Where Temple's bound loses for ¹Σ⁺, ³Σ⁺ and ³Π in He₃H₂⁶⁺ (line, R = 1.5 bohr)

Two electrons move in the continuum around fixed nuclei: He(1), H(1), He(2), He(3) and H(2) lie on a line in that order, with spacing R, where R = 1.5. In atomic units Ĥ = h₁ + h₂ + 1/r₁₂, with h = −∇²/2 − 2/r_He(1) − 1/r_H(1) − 2/r_He(2) − 2/r_He(3) − 1/r_H(2). Energies omit the nuclear repulsion, 3·2/1.5 + 4/1.5 + 2·2/3 + 4/3 + 1/4.5 + 4/4.5 + 2/6 ≈ 10.778. The point group is C∞v, of whose rotations about the z axis only multiples of 45° are used to sort the states. In each of the sectors ¹Σ⁺ (totally symmetric), ³Σ⁺ and ³Π (transforming like x), the levels are E₀ ≤ E₁ ≤ …, with each multiplet counted once. How is a trial function's residual spread over kinetic energy, and what does weighting it gain?

Bounds are rounded outwards (lower ones and ρ down, upper ones up), and gaps and percentages come from the printed numbers. Gaps, w and w·m are rounded up, and shares of ‖r‖² down.

Certified lower bounds on the levels of h include −5.177 (1σ), −4.446 (2σ), −4.055 (3σ), −2.918 (1π) and −2.432 (2π). Their sums bound the levels of Ĥ, as the repulsion is positive. Bazley's projection, 1/r₁₂ ≥ (Q r₁₂ Q)⁻¹ with Q spanned by the pairs of 29 orbitals, restores part of it:

sector | some low configurations without repulsion | Bazley's E₀ ≥ | Bazley's E₁ ≥
¹Σ⁺ | (1σ)² −10.354, 1σ 2σ −9.623, 1σ 3σ −9.232 | −9.478 | −8.936
³Σ⁺ | 1σ 2σ −9.623, 1σ 3σ −9.232, 2σ 3σ −8.501 | −9.075 | −8.875
³Π | 1σ 1π −8.095, 1σ 2π −7.609, 2σ 1π −7.364 | −7.549 | −7.195

For a normalized ψ of K symmetrized correlated Gaussians, λ = ⟨Ĥ⟩ is an upper bound and r = (Ĥ − λ)ψ is the residual. If λ < ρ ≤ E₁, then (Ĥ − E₀)(Ĥ − ρ) ≥ 0, which gives Temple's E₀ ≥ λ − ‖r‖²/(ρ − λ). Even with half its kinetic energy, h is certified to stay above −8.7. So with T the electrons' kinetic energy and any s > 0, Ĥ + c ≥ (T + s)/2 for c = 17.4 + s/2. Dividing the product by Ĥ + c discounts the residual's short wavelengths, and gives the weighted bound E₀ ≥ λ − μ(ρ + c)/(ρ − λ) for a certified μ ≥ 2⟨r|(T + s)⁻¹|r⟩. Both norms are rounded up far enough to cover the rounding of λ.

Both norms come from m(t) = ⟨r|exp(−tT)|r⟩, in which kinetic energies above about 1/t are damped: ‖r‖² = m(0), and μ must be at least 2∫exp(−st)m(t)dt over t > 0. That integrand is convex, so trapezoids overestimate it, and any μ ≥ Σ w·m will do. The weight w is exp(−st) times the lengths of the intervals beside t, with 2/s for the unbounded one. Each sector's first table has m for several bases, and that sum for the largest, all rounded up. Its second compares some smaller bases' gaps with their error, estimated by the height δ of their λ above the best one.

¹Σ⁺ has ρ = −8.936, s = 5 and c = 19.9:

t | m, K = 16 | m, K = 64 | m, K = 256 | w | w·m
0 | 4.22 | 1.36 | 0.237 | 2.00×10⁻⁵ | 4.74×10⁻⁶
2×10⁻⁵ | not computed | not computed | 0.0196 | 0.000100 | 1.96×10⁻⁶
0.0001 | not computed | 0.359 | 0.00691 | 0.000480 | 3.32×10⁻⁶
0.0005 | 1.69 | 0.137 | 0.00217 | 0.00190 | 4.13×10⁻⁶
0.002 | 0.736 | 0.0540 | 0.000747 | 0.00941 | 7.03×10⁻⁶
0.01 | 0.230 | 0.0160 | 0.000191 | 0.0457 | 8.73×10⁻⁶
0.05 | 0.0577 | 0.00352 | 3.31×10⁻⁵ | 0.148 | 4.90×10⁻⁶
0.2 | 0.0122 | 0.000500 | 3.69×10⁻⁶ | 0.203 | 7.50×10⁻⁷

The sum is at most 3.56×10⁻⁵. With μ = 3.56×10⁻⁵ and λ = −9.418090 the gap is 3.56×10⁻⁵·10.964/0.482090 ≤ 0.000810, against Temple's 0.237/0.482090 ≤ 0.492. So E₀ ∈ [−9.418900, −9.418090].

K | λ | δ | ‖r‖² | μ | Temple gap/δ | weighted gap/δ
2 | −9.010 | 0.408 | 9.45 | 0.529 | 313 | 192
4 | −9.251 | 0.167 | 8.55 | 0.232 | 163 | 48
8 | −9.355 | 0.0631 | 6.51 | 0.104 | 246 | 43
16 | −9.395 | 0.0231 | 4.22 | 0.0339 | 398 | 35

³Σ⁺ has ρ = −8.875, s = 5 and c = 19.9:

t | m, K = 16 | m, K = 64 | m, K = 256 | w | w·m
0 | 4.79 | 1.86 | 0.339 | 2.00×10⁻⁵ | 6.78×10⁻⁶
2×10⁻⁵ | not computed | not computed | 0.0362 | 0.000100 | 3.62×10⁻⁶
0.0001 | not computed | 0.674 | 0.0117 | 0.000480 | 5.62×10⁻⁶
0.0005 | 2.18 | 0.247 | 0.00351 | 0.00190 | 6.67×10⁻⁶
0.002 | 1.10 | 0.0874 | 0.00122 | 0.00941 | 1.15×10⁻⁵
0.01 | 0.407 | 0.0269 | 0.000307 | 0.0457 | 1.41×10⁻⁵
0.05 | 0.105 | 0.00588 | 5.33×10⁻⁵ | 0.148 | 7.89×10⁻⁶
0.2 | 0.0194 | 0.000864 | 6.30×10⁻⁶ | 0.203 | 1.28×10⁻⁶

The sum is at most 5.75×10⁻⁵. With μ = 5.75×10⁻⁵ and λ = −9.05512 the gap is 5.75×10⁻⁵·11.025/0.18012 ≤ 0.00352, against Temple's 0.339/0.18012 ≤ 1.89. So E₀ ∈ [−9.05864, −9.05512].

K | λ | δ | ‖r‖² | μ | Temple gap/δ | weighted gap/δ
4 | −8.880 | 0.175 | 9.25 | 0.210 | 10571 | 2646
8 | −8.965 | 0.0901 | 6.05 | 0.0704 | 746 | 96
16 | −9.014 | 0.0411 | 4.79 | 0.0550 | 838 | 106
32 | −9.044 | 0.0111 | 3.39 | 0.0199 | 1807 | 117

³Π has ρ = −7.195, s = 5 and c = 19.9 (its Gaussians also reach ³Φ, which Bazley's bound puts above −6.677):

t | m, K = 16 | m, K = 64 | m, K = 256 | w | w·m
0 | 2.41 | 0.720 | 0.153 | 2.00×10⁻⁵ | 3.06×10⁻⁶
2×10⁻⁵ | not computed | not computed | 0.0176 | 0.000100 | 1.76×10⁻⁶
0.0001 | not computed | 0.190 | 0.00716 | 0.000480 | 3.44×10⁻⁶
0.0005 | 1.07 | 0.0736 | 0.00263 | 0.00190 | 5.00×10⁻⁶
0.002 | 0.486 | 0.0335 | 0.00112 | 0.00941 | 1.06×10⁻⁵
0.01 | 0.168 | 0.0118 | 0.000396 | 0.0457 | 1.81×10⁻⁵
0.05 | 0.0542 | 0.00321 | 0.000107 | 0.148 | 1.59×10⁻⁵
0.2 | 0.0122 | 0.000567 | 1.67×10⁻⁵ | 0.203 | 3.40×10⁻⁶

The sum is at most 6.13×10⁻⁵. With μ = 6.13×10⁻⁵ and λ = −7.52120 the gap is 6.13×10⁻⁵·12.705/0.32620 ≤ 0.00239, against Temple's 0.153/0.32620 ≤ 0.470. So E₀ ∈ [−7.52359, −7.52120].

K | λ | δ | ‖r‖² | μ | Temple gap/δ | weighted gap/δ
2 | −7.196 | 0.325 | 4.61 | 0.192 | 14185 | 7506
4 | −7.399 | 0.122 | 4.30 | 0.118 | 173 | 60
8 | −7.463 | 0.0582 | 3.13 | 0.0613 | 201 | 50
16 | −7.503 | 0.0182 | 2.41 | 0.0261 | 430 | 59

At most 2.72 m(t) of ‖r‖² can lie at kinetic energies T < 1/t, so the rest lies higher. That share is shown for the largest basis, using a lower bound on its ‖r‖². The table also gives the factors by which the error and the two norms fall as K grows, and the enclosure's width relative to the ionization energy (the ion's ground energy, from a separate trial function, less this level's upper bound: −5.171 + 9.418 = 4.247 for ¹Σ⁺, −5.171 + 9.055 = 3.884 for ³Σ⁺, −5.171 + 7.521 = 2.350 for ³Π).

sector | share of ‖r‖² | K | δ falls by | μ by | ‖r‖² by | width | seconds for the largest basis
¹Σ⁺ | 1 − 2.72·0.0196/0.236 ≥ 77% at T > 50000 | 4 → 16 | 7.2 | 6.8 | 2.0 | 0.019% | 29
³Σ⁺ | 1 − 2.72·0.0362/0.337 ≥ 70% at T > 50000 | 8 → 32 | 8.1 | 3.5 | 1.8 | 0.091% | 29
³Π | 1 − 2.72·0.00716/0.152 ≥ 87% at T > 10000 | 4 → 16 | 6.7 | 4.5 | 1.8 | 0.10% | 53